Is there a complete gap above band 2 of a rectangular lattice with plane group p2gg?

An atom in the infinite continuum has H = −∇² + V with

V = −6 cos x cos y − 4 cos 2x + 8 sin 2x sin y.

The coordinates are the phases bᵢ·r of the cell's reciprocal basis, so ∇² = ∂x² + 2∂y², with energies in units of ħ²b₁²/2m. Reciprocal vectors G = (h, j) have integer entries, and |G|² = h² + 2j². Bound Δ = min E₃(k) − max E₂(k), over the whole Brillouin zone of the primitive cell.

Bounds are rounded outwards (lower ones down, upper ones up), and squared distances are rounded up. Percentages and bounds on Δ come from the printed numbers, unless marked “before rounding” or “by slope”.

Term by term V ≥ −(6×1 + 4×1 + 8×1) = −18, and subdividing the cell proves V ≥ v = −10.8. Treated as separate oscillators (uncertified), the wells give no gap above band 2, to the digits shown.

well at (in units of π) | per primitive cell | V | curvatures κ | quanta √(2κ) | lowest level
(0.86, 0.73) | 4 | −10.8 | 9.46, 39.0 | 4.35, 8.83 | −4.2

Symmetry and time reversal leave 1/4 of the zone, a quadrilateral with corners Γ = (0, 0), X = (1/2, 0), Y = (0, 1/2) and S = (1/2, 1/2), where |k|² ≤ 3/4. Plane waves up to a cutoff give upper bounds. On the rest H(k) ≥ d(G) = (|G| − |k|max)² − 10.8. If every d exceeds −3.4, subtracting Σ V|G⟩⟨G|V/(d + 3.4) over them (Schur) gives a lower matrix, whose levels below −3.4 are lower bounds at every k. Where a coarse search puts the edges, the two matrices give:

G² up to | waves | least d | E₂ at (0, 1/10) | E₃ at (0, 2/5)
4 | 11 | (√6 − 0.866)² − 10.8 ≈ −8.3 | ≤ −3.54, no lower bound | ≤ −1.27, no lower bound
11 | 27 | (√12 − 0.866)² − 10.8 ≈ −4.0 | ≤ −5.15, no lower bound | ≤ −3.04, no lower bound
22 | 51 | (√24 − 0.866)² − 10.8 ≈ 5.5 | [−5.60, −5.43] | [−3.61, −3.42]
44 | 101 | (√48 − 0.866)² − 10.8 ≈ 26.0 | [−5.50030, −5.49959] | [−3.4932, −3.4917]
81 | 183 | (√82 − 0.866)² − 10.8 ≈ 56.3 | [−5.50001, −5.50000] | [−3.49260, −3.49258]

With 183 waves, the symmetry points and corners show that Δ ≤ −3.49 + 5.51 = 2.02:

k | levels for V = 0 | lower bands, roughly | E₂ | E₃
Γ | 0, 1 (×2) | −5.5 | [−5.51, −5.50] | [−3.48, −3.47]
X | 1/4 (×2), 9/4 (×6) | −5.5 | [−5.52, −5.51] | [−3.47, −3.46]
Y | 1/2 (×2), 3/2 (×4) | −5.5 | [−5.51, −5.50] | [−3.50, −3.49]
S | 3/4 (×4) | −5.5 | [−5.51, −5.50] | [−3.50, −3.49]

In between, use that H(k) − |k|² is affine in k. Cut the domain into six cells and freeze the two lowest states of each centre. Their top Ritz value is at least E₂ and convex in k, so the corners prove E₂ ≤ −5.42:

corners | top Ritz value there
Γ, (0, 1/4), (1/4, 1/4) | −5.43, −5.47, −5.45
Γ, X, (1/4, 1/4) | −5.42, −5.43, −5.44
(0, 1/4), Y, (1/4, 1/4) | −5.47, −5.44, −5.45
(1/4, 1/4), Y, S | −5.44, −5.42, −5.42
(1/4, 1/4), X, (1/2, 1/4) | −5.45, −5.44, −5.48
(1/4, 1/4), (1/2, 1/4), S | −5.46, −5.48, −5.43

For E₃, cut the domain afresh, and in each cell add to the lower matrix a large multiple of the projector on the centre's two lowest states. That has rank two, so the least eigenvalue μ is still at most E₃. For any point c, μ − |k − c|² is concave in k, so its least value at the corners bounds the whole cell. With rounded entries this gives E₃ ≥ −3.62:

corners | μ there | c | squared distance to c | least difference
Γ, (0, 1/4), (1/4, 1/4) | −3.52, −3.51, −3.52 | (0.12, 0.12) | 0.05, 0.05, 0.06 | −3.58
Γ, X, (1/4, 1/4) | −3.53, −3.52, −3.52 | (0.24, 0.06) | 0.07, 0.08, 0.08 | −3.60
(0, 1/4), Y, (1/4, 1/4) | −3.51, −3.55, −3.52 | (0.11, 0.39) | 0.06, 0.04, 0.06 | −3.59
(1/4, 1/4), Y, S | −3.52, −3.55, −3.55 | (0.25, 0.47) | 0.10, 0.07, 0.07 | −3.62
(1/4, 1/4), X, (1/2, 1/4) | −3.52, −3.52, −3.50 | (0.38, 0.12) | 0.06, 0.05, 0.05 | −3.58
(1/4, 1/4), (1/2, 1/4), S | −3.52, −3.50, −3.55 | (0.39, 0.39) | 0.06, 0.06, 0.04 | −3.59

Conversely, E₂ ≥ −5.50001 at (0, 1/10) and E₃ ≤ −3.49271 at (0, 27/64), found by the bisection below, so Δ ≤ 2.00730. The slack is the distance to that, as a share of its size. Now bisect the worst cell repeatedly, each half keeping its parent's bound if that is better. Here the corner values and distances aren't rounded. For comparison, the last column uses only that √(E + 10.8) has slope at most 1 in k, with at least as many cells.

cells | max E₂ ≤ | min E₃ ≥ | Δ ≥ | slack | time | Δ ≥, by slope
2 + 2 | −5.24 | −3.84 | 1.40 | 30% | 35 ms | −3.00
6 + 6 | −5.42 | −3.62 | 1.80 | 10% | 0.1 s | −0.76
24 + 24 | −5.480 | −3.522 | 1.958 | 2.5% | 0.7 s | 0.62
100 + 100 | −5.4961 | −3.4966 | 1.9995 | 0.39% | 2.6 s | 1.31
400 + 400 | −5.49975 | −3.49281 | 2.00694 | 0.018% | 10 s | 1.66

So 2.00694 ≤ Δ ≤ 2.00730, and the gap is complete. Before rounding, the cutoff's uncertainty in the two levels behind the upper bound makes up 2.8% of this interval. The cells that could still hold the edges are too spread out to locate them.

The same proof at other depths gives:

V scaled by | max E₂ | min E₃ | Δ
0.25 | [−0.10, −0.09] | [0.70, 0.71] | [0.79, 0.81]
0.5 | [−1.73, −1.72] | [−0.25, −0.24] | [1.47, 1.49]
0.75 | [−3.56, −3.55] | [−1.75, −1.73] | [1.80, 1.83]
1 | [−5.50001, −5.49975] | [−3.49281, −3.49271] | [2.00694, 2.00730]